The lowest band of a two-dimensional electron in a stepped magnetic field

H = −∂²/∂x² + (−i∂/∂y − A(x))² + V(x) acts in the continuum plane. The field B = A′ is 1 for x < 0, 0 for 0 < x < 2, 2 for 2 < x < 3 and 1 for x > 3, and A(0) = 0. V is −0.5 for 0 < x < 2, and otherwise 0. Enclose E, the bottom of the spectrum.

Bounds are rounded outwards (lower ones down, upper ones up), and the least values of G and the parabolas' minima are rounded down. Gaps come from the printed numbers.

Here A = x, 0, 2x − 4 and x − 1 in turn. For ψ = e^(iky)f(x), the potential for f is (A − k)² + V, with lowest level E(k). The commutator of the two velocities gives H ≥ B + V ≥ −0.5. Keeping some kinetic energy, H ≥ −0.75∂²/∂x² + ½B + V, a potential with steps 0.5, −0.5, 1 and 0.5 whose spectrum starts above 0.027.

From above, take f = 6 + x − x² on −2 < x < 3, and 0 elsewhere.
x | ∫f² | ∫f′² | ∫Af² | ∫A²f²
−2 to 0 | 496/15 | 62/3 | −292/15 | 1808/105
0 to 2 | 976/15 | 14/3 | 0 | 0
2 to 3 | 181/30 | 49/3 | 97/30 | 284/105
The best k is ⟨A⟩ ≈ −0.1558, with energy 0.4000 + 0.1913 − 0.0243 − 0.3123 (the last from V), so E ≤ 0.255.

At k = 0, for any continuous F, expanding ∫(f′ + Ff)² ≥ 0 bounds E(k) by the least of G = F′ − F² + A² + V.
x | F | G | least
below −0.5 | −0.59 + 0.7x | 0.3519 + 0.826x + 0.51x² | 0.017
−0.5 to −0.25 | −0.6 + 0.68x | 0.32 + 0.816x + 0.5376x² | 0.046
−0.25 to 0 | −0.63 + 0.56x | 0.1631 + 0.7056x + 0.6864x² | 0.029
0 to 0.25 | −0.63 + 0.92x | 0.0231 + 1.1592x − 0.8464x² | 0.023
0.25 to 0.5 | −0.57 + 0.68x | −0.1449 + 0.7752x − 0.4624x² | 0.020
0.5 to 0.75 | −0.53 + 0.6x | −0.1809 + 0.636x − 0.36x² | 0.047
0.75 to 1 | −0.47 + 0.52x | −0.2009 + 0.4888x − 0.2704x² | 0.013
1 to 1.25 | −0.51 + 0.56x | −0.2001 + 0.5712x − 0.3136x² | 0.023
1.25 to 1.5 | −0.61 + 0.64x | −0.2321 + 0.7808x − 0.4096x² | 0.017
1.5 to 1.75 | −0.91 + 0.84x | −0.4881 + 1.5288x − 0.7056x² | 0.026
1.75 to 2 | −1.75 + 1.32x | −2.2425 + 4.62x − 1.7424x² | 0.027
2 to 2.25 | −1.43 + 1.16x | 15.1151 − 12.6824x + 2.6544x² | 0.017
2.25 to 2.5 | −1.61 + 1.24x | 14.6479 − 12.0072x + 2.4624x² | 0.010
2.5 to 2.75 | −1.61 + 1.24x | 14.6479 − 12.0072x + 2.4624x² | 0.019
2.75 to 3 | −0.95 + x | 16.0975 − 14.1x + 3x² | 0.010
above 3 | −0.65 + 0.9x | 1.4775 − 0.83x + 0.19x² | 0.697
So E(0) ≥ 0.010, against an uncertified estimate of 0.097. That is weaker than the commutator bound.

Outside −2.5 ≤ k ≤ 4.5, |A − k| ≥ 2.5 for 0 ≤ x ≤ 3. Any zero of A − k then has 2.5 magnetic lengths of uniform field on each side. Cut out with Neumann ends, that oscillator starts above 0.98|B|, and the potential is higher everywhere else, so E(k) ≥ 0.98. In between, E(k) − k² is a minimum of functions linear in k, so it's concave and lies above its chords. Fine step potentials bound E(k) at each node:
k | E(k) ≥ | parabola below E back to the last node (rounded) | its minimum
−2.5 | 0.999 | – | –
−1.4 | 0.930 | k² + 3.83727k + 4.34218 | 0.661 at −1.92
−0.7 | 0.436 | k² + 1.3943k + 0.9220 | 0.436 at −0.7
−0.1 | 0.101 | k² + 0.2417k + 0.1152 | 0.100 at −0.12
0 | 0.097 | k² + 0.0600k + 0.0970 | 0.096 at −0.03
0.2 | 0.139 | k² + 0.0100k + 0.0970 | 0.097 at 0
1 | 0.893 | k² − 0.2575k + 0.1505 | 0.139 at 0.2
2.7 | 1.111 | k² − 3.5718k + 3.4648 | 0.275 at 1.79
4.5 | 1.000 | k² − 7.2617k + 13.4275 | 0.244 at 3.63
The weakest stretch, −0.1 to 0, gives E ≥ 0.096.

Finite elements at k = −0.026 give E ≤ 0.096888. Adding nodes where the bound is weakest, with each E(k) bounded to five places:
nodes | weakest k | lower | gap/max abs(B) | seconds
2 | 1.00 | −12 | 6.0 | 1
4 | 2.73 | −2.2 | 1.1 | 2
7 | −0.11 | 0.085 | 0.0059 | 2
10 | −0.02 | 0.096835 | 2.7e-5 | 3
With 10 nodes, the parabolas stay above the unrounded upper bound outside [−0.1, 0], so any minimizing k lies there.

At k = −0.026, ⟨x⟩ ≈ 0.83, ⟨(A − k)²⟩ ≈ 0.102 and E″ ≈ 1.6, and the regions hold 0.16106, 0.76509, 0.07208 and 0.00177 of the state (uncertified). The band dips at least 0.903 below the bulk Landau level 1.